Handy–Bessis bounds for the well x⁶ + 0.1x⁵ + 0.5x⁴ + x³ + 0.25x

A particle on the whole line has H = ½p² + V, with V = x⁶ + 0.1x⁵ + 0.5x⁴ + x³ + 0.25x and ħ = m = 1. Bound the lowest level, E₀.

Bounds, including derived ones, are rounded outwards (lower ones down, upper ones up). Widths come from the printed numbers.

The lowest state has no node, so μₜ = ∫xᵗψ dx are the moments of a positive measure. For a test function h, (H − E)h = R with
  R = −0.5h″ + (x⁶ + 0.1x⁵ + 0.5x⁴ + x³ + 0.25x − E)h.
At E = E₀, ∫Rψ dx = 0. Taking h = xᵗ gives
  μₜ₊₆ + 0.1μₜ₊₅ + 0.5μₜ₊₄ + μₜ₊₃ + 0.25μₜ₊₁ − Eμₜ − 0.5t(t − 1)μₜ₋₂ = 0
With μ₀ = 1, in terms of E, μ₁, μ₂, μ₃, μ₄ and μ₅,
  μ₆ = E − 0.25μ₁ − μ₃ − 0.5μ₄ − 0.1μ₅
  μ₇ = −0.1E + 0.025μ₁ + Eμ₁ − 0.25μ₂ + 0.1μ₃ − 0.95μ₄ − 0.49μ₅
  μ₈ = (2000 − 980E + 245μ₁ − 200Eμ₁ + 50μ₂ + 2000Eμ₂ + 480μ₃ + 690μ₄ − 1802μ₅)/2000
  μ₉ = (−2000 − 18020E + 64505μ₁ − 9800Eμ₁ + 2450μ₂ − 2000Eμ₂ + 18520μ₃ + 20000Eμ₃ + 13810μ₄ + 8702μ₅)/20000

Their Hankel matrix must be positive. For instance,
  μ₄μ₆ − μ₅² = Eμ₄ − 0.25μ₁μ₄ − μ₃μ₄ − 0.5μ₄² − 0.1μ₄μ₅ − μ₅² ≥ 0
Where that fails, some h has R > 0, which the integral above forbids at E₀. At E = 0.2,
  h = x⁴ + x³ − 5x² − 2x + 9
  h″ = 12x² + 6x − 10
  R = x¹⁰ + 1.1x⁹ − 4.4x⁸ − x⁷ + 7.3x⁶ − 4.85x⁵ + 2.55x⁴ + 7.55x³ − 5.5x² − 0.35x + 3.2
R is positive, with minimum 0.069 at x ≈ −0.788. As h > 0 too, the local energy E + R/h exceeds E, and E₀ > 0.2 (Barta).
At E = 0.9,
  h = x⁶ + x⁵ − 10x⁴ − 7x³ + 36x² + 10x − 40.6
  h″ = 30x⁴ + 20x³ − 120x² − 42x + 72
  R = x¹² + 1.1x¹¹ − 9.4x¹⁰ − 6.5x⁹ + 31.3x⁸ + 0.35x⁷ − 29.25x⁶ + 33.54x⁵ − 18.05x⁴ − 35.3x³ + 30.1x² + 1.85x + 0.54
R is positive, with minimum 0.51 at x ≈ −0.0293. Here h changes sign at x ≈ −1.43 and 1.48. Kept only where h < 0, so that hR < 0, the test function is a trial state of energy below E, so E₀ < 0.9.
The table has the best bounds found as more moments are used, each with an exactly checked h. Diagonalization guides the search for E. The interval's width is relative to the first excitation energy, E₁ − E₀ ≈ 2.05.

moments up to | matrix size | E₀ | width | seconds
x⁶ | 4 | ≥ −0.3 | — | 0.02
x⁸ | 5 | ≥ −0.3 | — | 0.03
x¹⁰ | 6 | ≥ 0.33 | — | 0.03
x¹² | 7 | [0.52, 0.85] | 0.16 | 0.05
x¹⁴ | 8 | [0.52, 0.73] | 0.10 | 0.06
x¹⁶ | 9 | [0.615, 0.693] | 0.038 | 0.07
x²⁰ | 11 | [0.645, 0.6603] | 0.0075 | 0.1
x²⁴ | 13 | [0.6557, 0.6578] | 0.0010 | 0.1
x²⁸ | 15 | [0.65620, 0.65647] | 1.3×10⁻⁴ | 0.2
x³² | 17 | [0.656329, 0.656372] | 2.1×10⁻⁵ | 0.3
x⁴⁰ | 21 | [0.65635851, 0.65635922] | 3.5×10⁻⁷ | 0.5

Any positive factor may multiply both the measure and the test function, which changes the recursion. With moments up to x¹⁴, and factors scaled to the diagonalized state's size:

factor | E₀ | width
exp(−0.4x²) | [0.614, 0.73] | 0.057
exp(−x²) | [0.626, 0.73] | 0.051
exp(−2x²) | [0.60, 0.688] | 0.043
exp(−0.3x⁴) | [0.642, 0.702] | 0.029
exp(−0.6x⁴) | ≤ 0.71 | —
exp(−1.6x⁴) | ≤ 0.83 | —

With the factor exp(−0.3x⁴),
  R = −0.5h″ + 1.2x³h′ + (0.28x⁶ + 0.1x⁵ + 0.5x⁴ + x³ + 1.8x² + 0.25x − E)h
  0.28μₜ₊₆ + 0.1μₜ₊₅ + 0.5μₜ₊₄ + μₜ₊₃ + 0.6(2t + 3)μₜ₊₂ + 0.25μₜ₊₁ − Eμₜ − 0.5t(t − 1)μₜ₋₂ = 0
At E = 0.64,
  h = x⁸ + 0.2x⁷ − 6x⁶ − 1.8x⁵ + 17x⁴ + 8.8x³ − 34.8x² − 21x + 54.34
  h′ = 8x⁷ + 1.4x⁶ − 36x⁵ − 9x⁴ + 68x³ + 26.4x² − 69.6x − 21
  h″ = 56x⁶ + 8.4x⁵ − 180x⁴ − 36x³ + 204x² + 52.8x − 69.6
  R = 0.28x¹⁴ + 0.156x¹³ − 1.16x¹² − 0.004x¹¹ + 13.18x¹⁰ − 0.446x⁹ − 56.754x⁸ − 3.628x⁷ + 92.1052x⁶ + 8.856x⁵ − 58.67x⁴ − 4.992x³ + 12.834x² + 0.625x + 0.0224
R is positive, with minimum 0.015 at x ≈ −0.0241. Also h > 0, so E₀ > 0.64.
At E = 0.72,
  h = x⁶ + 0.5x⁵ − 5x⁴ − 3.3x³ + 13x² + 8x − 20
  h′ = 6x⁵ + 2.5x⁴ − 20x³ − 9.9x² + 26x + 8
  h″ = 30x⁴ + 10x³ − 60x² − 19.8x + 26
  R = 0.28x¹² + 0.24x¹¹ − 0.85x¹⁰ − 0.174x⁹ + 10.31x⁸ + 1.04x⁷ − 35.195x⁶ − 4.43x⁵ + 40.375x⁴ + 4.626x³ − 13.36x² − 0.86x + 1.4
R is positive, with minimum 0.031 at x ≈ 0.445. Here h changes sign at x ≈ −1.82 and 1.50, so E₀ < 0.72.

moments up to | E₀ with this factor | width | seconds
x⁶ | ≥ −0.1 | — | 0.02
x⁸ | [−0.1, 1.6] | 0.83 | 0.03
x¹⁰ | [0.53, 1.2] | 0.33 | 0.04
x¹² | [0.53, 0.704] | 0.085 | 0.05
x¹⁴ | [0.642, 0.702] | 0.029 | 0.05
x¹⁶ | [0.643, 0.6607] | 0.0086 | 0.07
x²⁰ | [0.6552, 0.65674] | 7.5×10⁻⁴ | 0.1
x²⁴ | [0.65627, 0.656391] | 5.9×10⁻⁵ | 0.1
x²⁸ | [0.656352, 0.6563616] | 4.7×10⁻⁶ | 0.2
x³² | [0.65635848, 0.65635917] | 3.4×10⁻⁷ | 0.3

Together, these bounds put E₀ in [0.65635851, 0.65635917]. E₀ is concave in the coefficient of x³ in V, with slope ⟨x³⟩. The same method gives E₀ ≥ 0.6836986 at 0.8 and E₀ ≥ 0.6239134 at 1.2. The chords to E₀ ≤ 0.65635917 at 1 put ⟨x³⟩ in [−0.163, −0.136], and diagonalization gives −0.149.

Perturbation theory about the oscillator 2x², whose lowest state is exp(−x²), multiplies that state by 1 + h₁ + h₂ + …, with
  h₁ = (−1920x + 825x² − 880x³ − 1050x⁴ − 48x⁵ − 400x⁶)/4800
Its partial sums, of the terms as rounded, compare with the best bounds on E₀ as follows.

order | energy term | sum | (sum − nearer bound)/(E₁ − E₀)
0 and 1 | 53/64 ≈ 0.828 | 0.828 | 0.084
2 | ≈ −0.477 | 0.351 | −0.15
3 | ≈ 2.597 | 2.948 | 1.1
4 | ≈ −30.151 | −27.203 | −14

Let E* be the lowest level for V = x⁶ + 0.1x⁵ + 0.5x⁴ + x³ + 0.125x. With test functions exp(−0.3x⁴) h,
  R = −0.5h″ + 1.2x³h′ + (0.28x⁶ + 0.1x⁵ + 0.5x⁴ + x³ + 1.8x² + 0.125x − E)h
  0.28μₜ₊₆ + 0.1μₜ₊₅ + 0.5μₜ₊₄ + μₜ₊₃ + 0.6(2t + 3)μₜ₊₂ + 0.125μₜ₊₁ − Eμₜ − 0.5t(t − 1)μₜ₋₂ = 0
  μ₆ = (200E − 25μ₁ − 360μ₂ − 200μ₃ − 100μ₄ − 20μ₅)/56
  μ₇ = (−1000E + 125μ₁ + 2800Eμ₁ + 1450μ₂ − 7400μ₃ − 2300μ₄ − 1300μ₅)/784
At E = 0.5,
  h = x⁶ + 200x⁴ + 100x³ − 700x² − 400x + 1350
  h′ = 6x⁵ + 800x³ + 300x² − 1400x − 400
  h″ = 30x⁴ + 2400x² + 600x − 1400
  R = 0.28x¹² + 0.1x¹¹ + 56.5x¹⁰ + 49x⁹ − 77x⁸ + 68.125x⁷ + 1407.5x⁶ − 200x⁵ − 2767.5x⁴ + 12.5x³ + 1530x² + 68.75x + 25
R is positive, with minimum 24 at x ≈ −0.0225. Also h > 0, so E* > 0.5.
At E = 0.75,
  h = x⁶ + 0.2x⁵ − 5x⁴ − 2.3x³ + 13x² + 6.5x − 19.6
  h′ = 6x⁵ + x⁴ − 20x³ − 6.9x² + 26x + 6.5
  h″ = 30x⁴ + 4x³ − 60x² − 13.8x + 26
  R = 0.28x¹² + 0.156x¹¹ − 0.88x¹⁰ − 0.044x⁹ + 10.11x⁸ − 1.345x⁷ − 34.363x⁶ + 1.095x⁵ + 39.7625x⁴ + 1.25x³ − 14.2175x² − 0.425x + 1.7
R is positive, with minimum 0.096 at x ≈ 0.486. Here h changes sign at x ≈ −1.76 and 1.55, so E* < 0.75.
Moments up to x³² put E* in [0.68133557, 0.68133629], and E* − E₀ in [0.02497640, 0.02497778].